TE gap above band 7 of a hexagonal photonic crystal of round holes, with plane group p6

Light in the plane of an infinite crystal obeys −∇·(∇H/ε) = (2πν)² H, for the field perpendicular to the plane, where ν is 1 over the vacuum wavelength. The cell is spanned by two unit vectors 120° apart. With centres in fractional coordinates, ε = 1 in discs of radius 0.13 centred at (0.1, 0.4), (0.3, 0.9), (0.4, 0.3), (0.6, 0.7), (0.7, 0.1) and (0.9, 0.6); and ε = 16 elsewhere. Bound max ν₇(k) and min ν₈(k) over the Brillouin zone.

Bounds, including that on |k|, are rounded outwards (lower ones down, upper ones up). So are the percentages that bound gap/midgap, which come from the printed bounds on ν.

Wave vectors are listed in the reciprocal basis, so exp(2πi G·r) is periodic for integers G = (h, j), and |G|² = (4/3)[h² + hj + j²]. The discs fill f = 6×π×0.13²/(√3/2) ≈ 0.3678 of the cell. So 1/ε has mean 0.4073 and Fourier coefficients (15/16) × f F S, where F = 2J₁(x)/x at x = 2π|G| × radius, and S is the mean of exp(−2πi G·r) over the centres. These are the first few, with each entry calculated from unrounded values:

G | G² | x | F | S | coefficient
(1, 0) | 4/3 | 0.94 | 0.893 | −0.103 | −0.0317
(1, 1) | 4 | 1.63 | 0.702 | −0.333 | −0.0806
(2, 0) | 16/3 | 1.89 | 0.616 | −0.064 | −0.0135
(1, 2) | 28/3 | 2.50 | 0.399 | 0.873 | 0.1202
(2, 1) | 28/3 | 2.50 | 0.399 | −0.333 | −0.0459
(3, 0) | 12 | 2.83 | 0.283 | 0.270 | 0.0263
(2, 2) | 16 | 3.27 | 0.143 | −0.206 | −0.0102

Write [g] for a function's matrix in the kept plane waves. Ritz's method, with [1/ε], gives upper bounds. By Cauchy–Schwarz, multiplication by a positive g is at least the operator that is [1/g]⁻¹ on those waves and 0 on the rest. Apply that to g = 1/ε − 1/c, with a constant c > 16. The omitted waves then decouple and see ε = c. So replacing [1/ε] by 1/c + [1/g]⁻¹ gives lower bounds, so long as each omitted wave has |k + G|² ≥ cν².

Symmetry and time reversal leave 1/6 of the zone, a triangle with corners Γ = (0, 0), K′ = (2/3, −1/3) and K = (1/3, 1/3). There |k| ≤ 0.667, so c = (least omitted |G| − 0.667)²/0.68², rounded down, serves up to ν = 0.68. The usual inverse rule, [ε]⁻¹, is the limit c → ∞, which has no such guarantee. Where a coarse search puts the edges:

waves | next G² | c | ν₇ at K′ | ν₈ at M = (1/2, 0) | ν₈ by the inverse rule | time
19 | 28/3 | 12.3 | ≤ 0.919, no lower bound | ≤ 1.023, no lower bound | 0.553 | 3 ms
61 | 76/3 | 41.2 | [0.486, 0.684] | [0.559, 0.708] | 0.578 | 7 ms
199 | 76 | 140 | [0.497, 0.550] | [0.579, 0.641] | 0.582 | 46 ms
595 | 676/3 | 444 | [0.498, 0.521] | [0.583, 0.616] | 0.584 | 0.5 s

With 595 waves, the symmetry points and corners have:

k | vacuum ν² | ν₇ | ν₈
Γ | 0, 4/3 (×6), 4 (×6) | [0.422, 0.453] | [0.636, 0.662]
M = (1/2, 0) | 1/3 (×2), 1 (×2), 7/3 (×4) | [0.473, 0.500] | [0.583, 0.616]
K′ | 4/9 (×3), 16/9 (×3), 28/9 (×6) | [0.498, 0.521] | [0.601, 0.632]

The quadratic form is convex in k. So on a triangle, the top Ritz value in the centre's seven lowest states is greatest at a corner, and bounds ν₇ from above. Five triangles give ν₇ ≤ 0.573:

corners | its ν there
Γ, (1/3, −1/6), (1/6, 1/6) | 0.470, 0.514, 0.512
(1/6, 1/6), (1/3, −1/6), (1/3, 1/12) | 0.505, 0.513, 0.513
(1/6, 1/6), (1/3, 1/12), K | 0.511, 0.512, 0.551
(1/3, −1/6), (1/2, 0), K | 0.538, 0.511, 0.573
(1/3, −1/6), K′, (1/2, 0) | 0.521, 0.552, 0.521

For ν₈, take the lower-bound form, replace it by its tangent in k at the centre, and add a large penalty, of rank seven, on its own seven lowest states there. The least eigenvalue is then at most ν₈², and concave in k, so it's least at a corner. Five triangles give ν₈ ≥ 0.572:

corners | its ν there
Γ, (1/3, −1/6), (1/6, 1/6) | 0.631, 0.590, 0.590
(1/6, 1/6), (1/3, −1/6), (1/3, 1/12) | 0.595, 0.593, 0.584
(1/6, 1/6), (1/3, 1/12), K | 0.591, 0.585, 0.587
(1/3, −1/6), (1/2, 0), K | 0.580, 0.579, 0.577
(1/3, −1/6), K′, (1/2, 0) | 0.584, 0.590, 0.572

Now bisect the worst cell repeatedly, each half keeping its parent's bound if that is better.

triangles | max ν₇ ≤ | min ν₈ ≥ | gap/midgap ≥ | time
1 + 1 | 0.617 | 0.551 | not proved | 0.3 s
5 + 5 | 0.573 | 0.572 | not proved | 1.6 s
20 + 20 | 0.523 | 0.581 | 10.5% | 7.8 s
80 + 80 | 0.521 | 0.583 | 11.2% | 32 s

So 0.521 < ν < 0.583 has no TE mode. Conversely ν₇ ≥ 0.498 at K′ and ν₈ ≤ 0.616 at M = (1/2, 0), which encloses both edges and limits the ratio to 21.2%. Before rounding, the cutoff's uncertainty in those two levels makes up nearly all of the enclosures' combined width. Those two Ritz states hold 93% and 86% of their electric energy where ε = 16.

With 301 waves and other sizes:

radius | max ν₇ | min ν₈
0.115 | [0.475, 0.497] | [0.536, 0.578]
0.125 | [0.489, 0.518] | [0.565, 0.611]
0.135 | [0.507, 0.553] | [0.596, 0.647]
0.145 | [0.534, 0.622] | [0.630, 0.684]

Raising ε anywhere lowers every frequency, so 0.553 < ν < 0.565 stays free of TE modes even if each radius errs independently by up to 0.005.